Choosing moments to bound the energy of a 12-site piece of the triangular lattice in the attractive Hubbard model

The sites, with one orbital each, lie on a triangular grid:

   1       2
 3   4       5   6
       7   8   9  10
        11  12

The 18 nearest-neighbour bonds are 3–4, 5–6, 7–8–9–10, 11–12, 1–3, 1–4, 2–5, 4–7, 5–8, 5–9, 6–9, 6–10, 7–11, 8–11, 8–12 and 9–12. The Hamiltonian is H = −Σ tᵢⱼhᵢⱼ + U Σ nᵢ↑nᵢ↓, where hᵢⱼ = Σσ (c†ᵢσ cⱼσ + h.c.) hops along a bond. The hopping tᵢⱼ is 0.3 on 9–12, and 1 on the other bonds, with U = −6.

E₀ is the lowest energy of this finite lattice model with six electrons. Which of 11 families of constraints raise a lower bound on it most?

Bounds are rounded outwards (lower ones down, upper ones up). Unless stated otherwise, gaps and percentages come from the printed numbers.

The one-electron levels are −3.409, −2.332, −1.896, −0.756, −0.215, 0.336, 0.787, 1 (twice), 1.593, 1.751 and 2.140, so six free electrons close a shell below a gap of 1.140, at a total of −15.27. With the interaction, the best determinant found gives E₀ ≤ −22.297, and a Lanczos vector of spin 0 over 48,400 determinants gives E₀ ≤ −24.167. Their difference, 1.870, serves as the correlation energy.

A ground state makes the matrix ⟨A†B⟩ positive semidefinite for A, B in any list of operators, and has ⟨A†(Σnᵢ − 6)⟩ = 0, so the least ⟨H⟩ under these conditions is a lower bound. The first list has 1, cᵢσ, nᵢ, nᵢ↑nᵢ↓, cᵢ↑cᵢ↓, the spins Sᵢ and their adjoints. Averaging over spin rotations and the symmetry (1↔3) leaves 413 unknown moments, and the bound is −33.272, which up to rounding is the free value plus U for three pairs. No state has the optimal moments found. They make site 4 empty, single and double with probabilities p₀ = 0.637, p₁ = 0.000 and p₂ = 0.363, for which Cauchy–Schwarz limits √(⟨h₁₄⟩² + ⟨h₃₄⟩² + ⟨h₄₇⟩²) to √(8p₁)(√p₀ + √p₂) = 0.00, yet they have √(1.287² + 1.287² + 0.603²) = 1.92.

At site 4 the equations of motion are
  [c₄↑, H] = −c₁↑ − c₃↑ − c₇↑ − 6n₄↓c₄↑,
  [n₄↓c₄↑, H] = −6n₄↓c₄↑ − (n₄↓c₁↑ − S⁻₄c₁↓ + c†₁↓c₄↑c₄↓) − (n₄↓c₃↑ − S⁻₄c₃↓ + c†₃↓c₄↑c₄↓) − (n₄↓c₇↑ − S⁻₄c₇↓ + c†₇↓c₄↑c₄↓).
They suggest some of these 11 candidates, each taken together with adjoints, spin-rotated images and i ↔ j:
- Hubbard operators: nᵢ↓cᵢ↑ on the 12 sites
- bond hops: c†ᵢσ cⱼσ′ on the 18 bonds
- bond pairs: cᵢσ cⱼσ′ on the 18 bonds
- spin-dressed electrons: Sᶻᵢcⱼ↑ + S⁻ᵢcⱼ↓ on the 18 bonds
- pair-dressed holes: c†ⱼ↓cᵢ↑cᵢ↓ on the 18 bonds
- exchange operators: Sᵢ·Sⱼ on the 18 bonds
- spin twists: Sᵢ×Sⱼ on the 18 bonds
- distant pair dressings: c†ₖ↓cᵢ↑cᵢ↓ on the 18 pairs i, k two bonds apart
- distant pairs: cᵢσ cₖσ′ on the 18 pairs i, k two bonds apart
- two-site density matrices: ρ ⪰ 0 on the 18 bonds
- three-site density matrices: ρ ⪰ 0 on the 30 connected triples

Each round tries every candidate left. The table gives the share of the remaining gap that it closes, and the best is kept. A row ends when its family is kept, and too large means over 3500 moments. Nothing tried in round 4 reaches 2%, so we stop there. Figures for sets whose bounds aren't printed use unrounded values.

candidate | round 1 | round 2 | round 3 | round 4
Hubbard operators | 93%
bond hops | 87% | 5% | 33% | too large
bond pairs | 0% | 0% | 0.2% | 1%
spin-dressed electrons | 68% | 29% | 29% | too large
pair-dressed holes | 0% | 29% | 53%
exchange operators | 0% | 0% | 4% | 1%
spin twists | 0% | 0% | 2% | 1%
distant pair dressings | 0% | 17% | too large | too large
distant pairs | 0% | 0% | <0.1% | too large
two-site density matrices | 66% | 16% | 0% | 0%
three-site density matrices | 85% | 37%

round | added | moments | largest block | seconds for the kept set | E₀ ≥ | gap/correlation energy
1 | Hubbard operators | 580 | 22 | 0.2 | −24.847 | 36%
2 | three-site density matrices | 2526 | 22 | 9.7 | −24.597 | 23%
3 | pair-dressed holes | 3222 | 55 | 17 | −24.370 | 11%

The pair-dressed holes work together with the Hubbard operators: they raise the bound by under 0.001 in round 1, but by 0.198 in round 2. Once the Hubbard operators are in, the gain from bond hops falls from 7.920 to 0.035. Leaving one family out of the final set multiplies its gap by 3.6 (Hubbard operators), 2.4 (three-site density matrices) and 2.1 (pair-dressed holes).

Here are some uncertified moments of the optima found, beside the symmetry-averaged trial state's. Spin correlations are left out where the energy needn't fix them yet.

moment | round 1 | round 2 | round 3 | trial state
⟨n₁⟩ | 0.448 | 0.501 | 0.524 | 0.566
⟨n₂⟩ | 0.075 | 0.043 | 0.034 | 0.022
⟨n₄⟩ | 0.818 | 0.841 | 0.845 | 0.832
⟨n₅⟩ | 0.563 | 0.507 | 0.493 | 0.447
⟨n₆⟩ | 0.593 | 0.577 | 0.583 | 0.612
⟨n₁↑n₁↓⟩ | 0.161 | 0.189 | 0.198 | 0.215
⟨n₂↑n₂↓⟩ | 0.023 | 0.011 | 0.008 | 0.004
⟨n₄↑n₄↓⟩ | 0.332 | 0.338 | 0.337 | 0.332
⟨n₅↑n₅↓⟩ | 0.207 | 0.177 | 0.165 | 0.145
⟨n₆↑n₆↓⟩ | 0.224 | 0.213 | 0.211 | 0.218
⟨h₁₃⟩ | 0.724 | 0.697 | 0.740 | 0.792
⟨h₁₄⟩ | 0.847 | 0.875 | 0.893 | 0.933
⟨h₂₅⟩ | 0.321 | 0.230 | 0.209 | 0.171
⟨h₄₇⟩ | 0.623 | 0.616 | 0.529 | 0.379
⟨h₅₆⟩ | 0.701 | 0.675 | 0.705 | 0.725
⟨S₁·S₃⟩ | – | −0.038 | −0.042 | −0.045
⟨S₁·S₄⟩ | – | −0.053 | −0.051 | −0.054
⟨S₂·S₅⟩ | – | −0.013 | −0.009 | −0.006
⟨S₄·S₇⟩ | – | −0.033 | −0.030 | −0.015

The mean occupations per one-electron orbital, each rounded on its own, are:

level | round 1 | round 2 | round 3 | trial state
−3.409 | 1.804 | 1.777 | 1.772 | 1.713
−2.332 | 1.541 | 1.540 | 1.553 | 1.568
−1.896 | 1.300 | 1.325 | 1.398 | 1.505
−0.756 | 0.289 | 0.228 | 0.164 | 0.113
−0.215 | 0.284 | 0.308 | 0.218 | 0.171
0.336 | 0.167 | 0.139 | 0.129 | 0.113
0.787 | 0.175 | 0.139 | 0.142 | 0.142
1.000 | 0.122 | 0.136 | 0.156 | 0.172
1.593 | 0.113 | 0.097 | 0.118 | 0.129
1.751 | 0.047 | 0.104 | 0.099 | 0.104
2.140 | 0.034 | 0.070 | 0.092 | 0.098

With the multipliers checked in interval arithmetic, the families kept give −24.370 ≤ E₀ ≤ −24.167. For other values of U, here is the bracket with the first list and Hubbard operators, and the share of it that one more family closes. Families that would need 1800 moments or more in the original model are left out.

U | −8 | −2 | 1 | 2 | 4 | 8 | 16
E₀ ≤ | −28.744 | −17.340 | −14.514 | −13.901 | −12.997 | −11.953 | −11.065
E₀ ≥ | −29.477 | −17.516 | −14.563 | −14.081 | −13.540 | −13.131 | −12.899
bond hops | 3% | 24% | 32% | 42% | 46% | 44% | 43%
bond pairs | 0% | 0% | 0% | 0% | 0% | 0.1% | 0.1%
spin-dressed electrons | 22% | 61% | 79% | 81% | 80% | 76% | 73%
pair-dressed holes | 27% | 41% | 49% | 51% | 46% | 33% | 19%
exchange operators | 0% | 0% | 0% | 0% | 0% | 0% | 0%
spin twists | 0% | 0% | 0% | 0% | 0% | 0% | 0%
distant pair dressings | 13% | 28% | 28% | 25% | 17% | 8% | 2%
distant pairs | 0% | 0% | 0% | 0.1% | 0.1% | 0.1% | 0.1%
two-site density matrices | 15% | 25% | 30% | 33% | 32% | 28% | 25%